Bounds on the strength of the ¹Ag → ¹B₂u line of tetracene

Tetracene, C₁₈H₁₂, has the SMILES c1ccc2cc3cc4ccccc4cc3cc2c1, whose order numbers its heavy atoms. It is held planar, with these (y, z) in Å and their images under y → −y and z → −z: C1 (−0.72, −4.89), C3 (1.41, −3.71), C4 (0.73, −2.45), C5 (1.41, −1.24), C6 (0.73, 0). Hydrogens lie on the outer bisectors, with C–H = 1.09 Å. Ĥ is the Coulomb Hamiltonian of 6 of its 18 valence π electrons (114 electrons in all are frozen) in 11 orbitals: π₇² π₈² π₉² of Hartree–Fock (RHF) in 6-31G, and the lowest 8 of the 9 virtual π combinations closest to the STO-3G space. Its rounded integrals define a finite-basis problem, not the continuum one. Energies are in mEh, with totals counted from E(RHF) = −688.392 Eh. The Fock levels are π₇ −313, π₈ −302 (14% each on C15 and C6), π₉ −233, π₁₀ 103, π₁₁ 186 (14% each on C15 and C6), π₁₂ 198, π₁₃ 278, π₁₄ 286, π₁₅ 327, π₁₆ 387 (12% each on C15 and C6) and π₁₇ 473. Percentages are uncertified weights of orbitals on atoms and, below, of vectors in excitations i → a of the RHF determinant (only the largest are listed). The active orbitals are then relaxed to minimize the mean energy of the two states below (CASSCF), and keep their names.

ψ₀ is the lowest of 2325 ¹Ag states and ψ₁ the lowest of 2250 ¹B₂u states (in D₂h), ω above it. Bound T = |⟨ψ₁|Σy|ψ₀⟩|, with the sum over electrons, in bohr, and this component's oscillator strength f = ⅔ωT² (ω in Eh), given sharp floors under the next level of each symmetry. The trial pairs φ₀, φ₁ start from the determinant with RHF's occupations and its best combination of single excitations (rank 0/1), and are improved by configuration interaction up to the given excitation ranks. Bounds are rounded outwards. Widths are taken from the printed bounds; other table entries, intermediate steps and diagnostics use unrounded values.

As an exception, the bounds on f come from the printed ones on T and ω. The sines s₀ and s₁ and the margin e are rounded up, and the percentage after “at least” down.

ψ₁ is 87% π₉ → π₁₀. The second levels, rounded down and proved by untimed Cholesky factorizations, are β = 156 for ¹Ag (68% π₉² → π₁₀²) and 222 for ¹B₂u (74% π₉ → π₁₃). Filling the highest eigenvalues of y in these orbitals, 2.42, 2.36 and 1.99, with 6 electrons gives ‖Σy‖ ≤ 13.6.

A trial state with mean energy E and spread σ is within an angle tan θ ≤ σ/(β − E) of its target; call the resulting sines s₀ and s₁. Let t = |⟨φ₁|Σy|φ₀⟩|, and let Δ_j = √(‖Σy φ_j‖² − t²) be the size of whatever else the operator makes of φ_j. Splitting each ψ along and across its φ, Cauchy–Schwarz puts T within e = s₁Δ₀ + s₀Δ₁ + s₀s₁‖Σy‖ of t cos θ₀ cos θ₁.

At rank 4/5, tan θ₀ ≤ 9.427/(156 + 45.712) and tan θ₁ ≤ 3.579/(222 − 104.043), so s₀ = 0.0467 and s₁ = 0.0304. There t = 1.486, Δ₀ = 2.63 (50% π₈ → π₁₁ and 35% π₇ → π₁₂) and Δ₁ = 3.43 (32% π₉² → π₁₀² and 23% π₇ π₉ → π₁₀ π₁₂). So e = 0.0304×2.63 + 0.0467×3.43 + 0.0467×0.0304×13.6 ≈ 0.26, and T lies between 0.9985×1.486 − e and 1.486 + e, in [1.22, 1.75]. Temple's corrections σ²/(β − E) are 0.441 and 0.109, which put ω in [149.64, 150.20] about E₁ − E₀ = 149.755.
trial pair | dimensions | ms | t | Δ₀ | Δ₁ | s₀ | s₁ | T | ω | f
rank 0/1 | 1/6 | 0.3 | 1.836 | 3.17 | 3.81 | 0.742 | 0.915 | [0, 17] | [−219, 341] | ≤ 66
rank 2/3 | 91/428 | 8 | 1.540 | 2.71 | 3.45 | 0.278 | 0.354 | [0, 4.8] | [131, 166] | [0, 2.6]
rank 3/4 | 441/1206 | 150 | 1.518 | 2.67 | 3.42 | 0.215 | 0.156 | [0, 3.2] | [145, 159] | [0, 1.1]
rank 4/5 | 1257/1962 | 750 | 1.486 | 2.63 | 3.43 | 0.0467 | 0.0304 | [1.22, 1.75] | [149.64, 150.20] | [0.14, 0.31]
rank 5/6 | 2013/2250 | 1500 | 1.485 | 2.63 | 3.43 | 0.0226 | <10⁻⁷ | [1.40, 1.57] | [149.78, 149.90] | [0.195, 0.247]

At rank 4/5, 62% of e comes from the lower state's angle alone; the upper state is 118 below its β, and the lower one 202. At rank 5/6, where one trial state is all but exact, T's interval, of first order in the errors, is 11% of its middle wide, while ω's, of second order, is 0.080%. This space has no diffuse or outer correlating orbitals, so the real line can lie far from the model's. The starting pair gives f = 0.337, at least 36% too high.